Three lower bounds compared for a quartic potential on the line

(a) A particle on the line has H = −d²/dx² + V with V = x⁴ + x²/2 + |x| (ħ²/2m = 1). E₀ is its lowest energy among odd states. Bound E₀ by a solvable potential, by a factorization and by Temple's inequality.
(b) As in (a), with V = 2x⁴ + x²/2 + |x|.

Bounds are rounded outwards (lower ones down, upper ones up), and energy variances are rounded up. Gaps, percentages and ratios of misses come from the rounded numbers as printed.

(a) Writing ψ = xf(|x|) makes f a radial function in 3 dimensions, with ∇²f = f″ + 2f′/x and weight x². Below, x stands for |x|.

The harmonic potential V₀ = 49x²/16 has levels eₙ = (7/4)(4n + 3). Since
  V − V₀ + 23/40 = x⁴ − 41x²/16 + x + 23/40 = (x − 1)²(x² + 2x + 1/8) + (5/16)(x − 6/5)² ≥ 0
min–max gives E₀ ≥ 21/4 − 23/40 = 187/40.

For real W(x), integrating ‖f′ + Wf‖² by parts gives H = A†A + U, with A = d/dx + W and U = V + div W − W², where div W = W′ + 2W/x (it is enough to treat f that vanish near x = 0). As A†A ≥ 0, E₀ ≥ inf U, and a number lies under U if the difference can be written with no negative term. With W = bx² + ax, U = (1 − b²)x⁴ − 2abx³ + (1/2 − a²)x² + (4b + 1)x + 3a, and inf U is largest near a = 1.61 and b = 0.170. For W = x²/5 + 8x/5,
  div W = 4x/5 + 24/5 and W² = x⁴/25 + 16x³/25 + 64x²/25
  U = 24x⁴/25 − 16x³/25 − 103x²/50 + 9x/5 + 24/5
  U − 24/5 = 24x⁴/25 − 16x³/25 − 103x²/50 + 9x/5 = x(x − 1)²(24x/25 + 239/600) + (529/600)x(x − 29/23)² ≥ 0
so E₀ ≥ 24/5 = 4.8.

Let E₁ be the next level in this sector. The harmonic potential V₀ = 4x² has levels eₙ = 2(4n + 3). Since
  V − V₀ + 15/8 = x⁴ − 7x²/2 + x + 15/8 = (x − 5/4)²(x² + 5x/2 + 19/16) + x/16 + 5/256 ≥ 0
min–max gives E₁ ≥ 14 − 15/8 = 97/8. If E₁ ≥ ρ, then (H − E₀)(H − ρ) ≥ 0, so a state of mean energy η < ρ and variance σ² gives Temple's bounds η − σ²/(ρ − η) ≤ E₀ ≤ η.

For f = (1 + 3x)φ with φ = e^(−3x), (H − 6)f = (3x⁵ + x⁴ + 3x³/2 + 7x²/2 − 44x + 21)φ. Averaging over the normalized φ², ⟨xⁿ⁺¹⟩/⟨xⁿ⟩ = (n + 3)/6, so ⟨x⟩ = 1/2, ⟨x²⟩ = 1/3, ⟨x³⟩ = 5/18, ⟨x⁴⟩ = 5/18, ⟨x⁵⟩ = 35/108, ⟨x⁶⟩ = 35/81, ⟨x⁷⟩ = 35/54, ⟨x⁸⟩ = 175/162, ⟨x⁹⟩ = 1925/972 and ⟨x¹⁰⟩ = 1925/486. Then
  ‖f‖² = ⟨9x² + 6x + 1⟩ = 3 + 3 + 1 = 7
  (f, (H − 6)f) = ⟨9x⁶ + 6x⁵ + 11x⁴/2 + 12x³ − 257x²/2 + 19x + 21⟩ = 35/9 + 35/18 + 55/36 + 10/3 − 257/6 + 19/2 + 21 = −59/36
  ‖(H − 6)f‖² = ⟨9x¹⁰ + 6x⁹ + 10x⁸ + 24x⁷ − 1019x⁶/4 + 97x⁵/2 − 311x⁴/4 − 245x³ + 2083x² − 1848x + 441⟩ = 1925/54 + 1925/162 + 875/81 + 140/9 − 35665/324 + 3395/216 − 1555/72 − 1225/18 + 2083/3 − 924 + 441 = 8198/81
so η = 6 + (−59/36)/7 = 1453/252 and σ² = (8198/81)/7 − (59/252)² < 14.5. Thus E₀ ≥ 1453/252 − 14.5/(97/8 − 1453/252) > 3.48.

So 4.80 ≤ E₀ ≤ 5.77, a gap of 19% of the height above the bottom of the well. Numerically (uncertified) E₀ ≈ 5.078. On the same scale the lower bounds 4.67, 4.80 and 3.48 miss it by 8.0%, 5.5% and 31%, and the upper by 14%. Here the factorization comes 0.408/0.278 ≈ 1.5 times closer than the solvable potential.

(b) The harmonic potential V₀ = 4x² has levels eₙ = 2(4n + 3). Since
  V − V₀ + 2/3 = 2x⁴ − 7x²/2 + x + 2/3 = x(x − 5/6)²(2x + 10/3) + (2/3)(x − 1)² + x/54 ≥ 0
min–max gives E₀ ≥ 6 − 2/3 = 16/3.

With W = bx² + ax, U = (2 − b²)x⁴ − 2abx³ + (1/2 − a²)x² + (4b + 1)x + 3a, and inf U is largest near a = 1.86 and b = 0.317. For W = 3x²/10 + 19x/10,
  div W = 6x/5 + 57/10 and W² = 9x⁴/100 + 57x³/50 + 361x²/100
  U = 191x⁴/100 − 57x³/50 − 311x²/100 + 11x/5 + 57/10
  U − 11/2 = (x − 1)²(191x²/100 + 67x/25 + 13/75) + (1/6)(x − 2/5)² ≥ 0
so E₀ ≥ 11/2 = 5.5.

The harmonic potential V₀ = 25x²/4 has levels eₙ = (5/2)(4n + 3). Since
  V − V₀ + 3 = 2x⁴ − 23x²/4 + x + 3 = (x − 9/8)²(2x² + 9x/2 + 37/96) + (35/24)(x − 21/16)² ≥ 0
min–max gives E₁ ≥ 35/2 − 3 = 29/2.

For f = (1 + 3x)φ with φ = e^(−3x), (H − 7)f = (6x⁵ + 2x⁴ + 3x³/2 + 7x²/2 − 47x + 20)φ. Averaging over the normalized φ², ⟨xⁿ⁺¹⟩/⟨xⁿ⟩ = (n + 3)/6, so ⟨x⟩ = 1/2, ⟨x²⟩ = 1/3, ⟨x³⟩ = 5/18, ⟨x⁴⟩ = 5/18, ⟨x⁵⟩ = 35/108, ⟨x⁶⟩ = 35/81, ⟨x⁷⟩ = 35/54, ⟨x⁸⟩ = 175/162, ⟨x⁹⟩ = 1925/972 and ⟨x¹⁰⟩ = 1925/486. Then
  ‖f‖² = ⟨9x² + 6x + 1⟩ = 3 + 3 + 1 = 7
  (f, (H − 7)f) = ⟨18x⁶ + 12x⁵ + 13x⁴/2 + 12x³ − 275x²/2 + 13x + 20⟩ = 70/9 + 35/9 + 65/36 + 10/3 − 275/6 + 13/2 + 20 = −91/36
  ‖(H − 7)f‖² = ⟨36x¹⁰ + 24x⁹ + 22x⁸ + 48x⁷ − 2191x⁶/4 + 125x⁵/2 − 195x⁴/4 − 269x³ + 2349x² − 1880x + 400⟩ = 3850/27 + 3850/81 + 1925/81 + 280/9 − 76685/324 + 4375/216 − 325/24 − 1345/18 + 783 − 940 + 400 = 14848/81
so η = 7 + (−91/36)/7 = 239/36 and σ² = (14848/81)/7 − (13/36)² = 8755/336. Thus E₀ ≥ 239/36 − (8755/336)/(29/2 − 239/36) > 3.32.

So 5.50 ≤ E₀ ≤ 6.64, a gap of 19% of the height above the bottom of the well. Numerically (uncertified) E₀ ≈ 5.900. On the same scale the lower bounds 5.33, 5.50 and 3.32 miss it by 9.7%, 6.8% and 44%, and the upper by 13%. Here the factorization comes 0.57/0.4 ≈ 1.4 times closer than the solvable potential.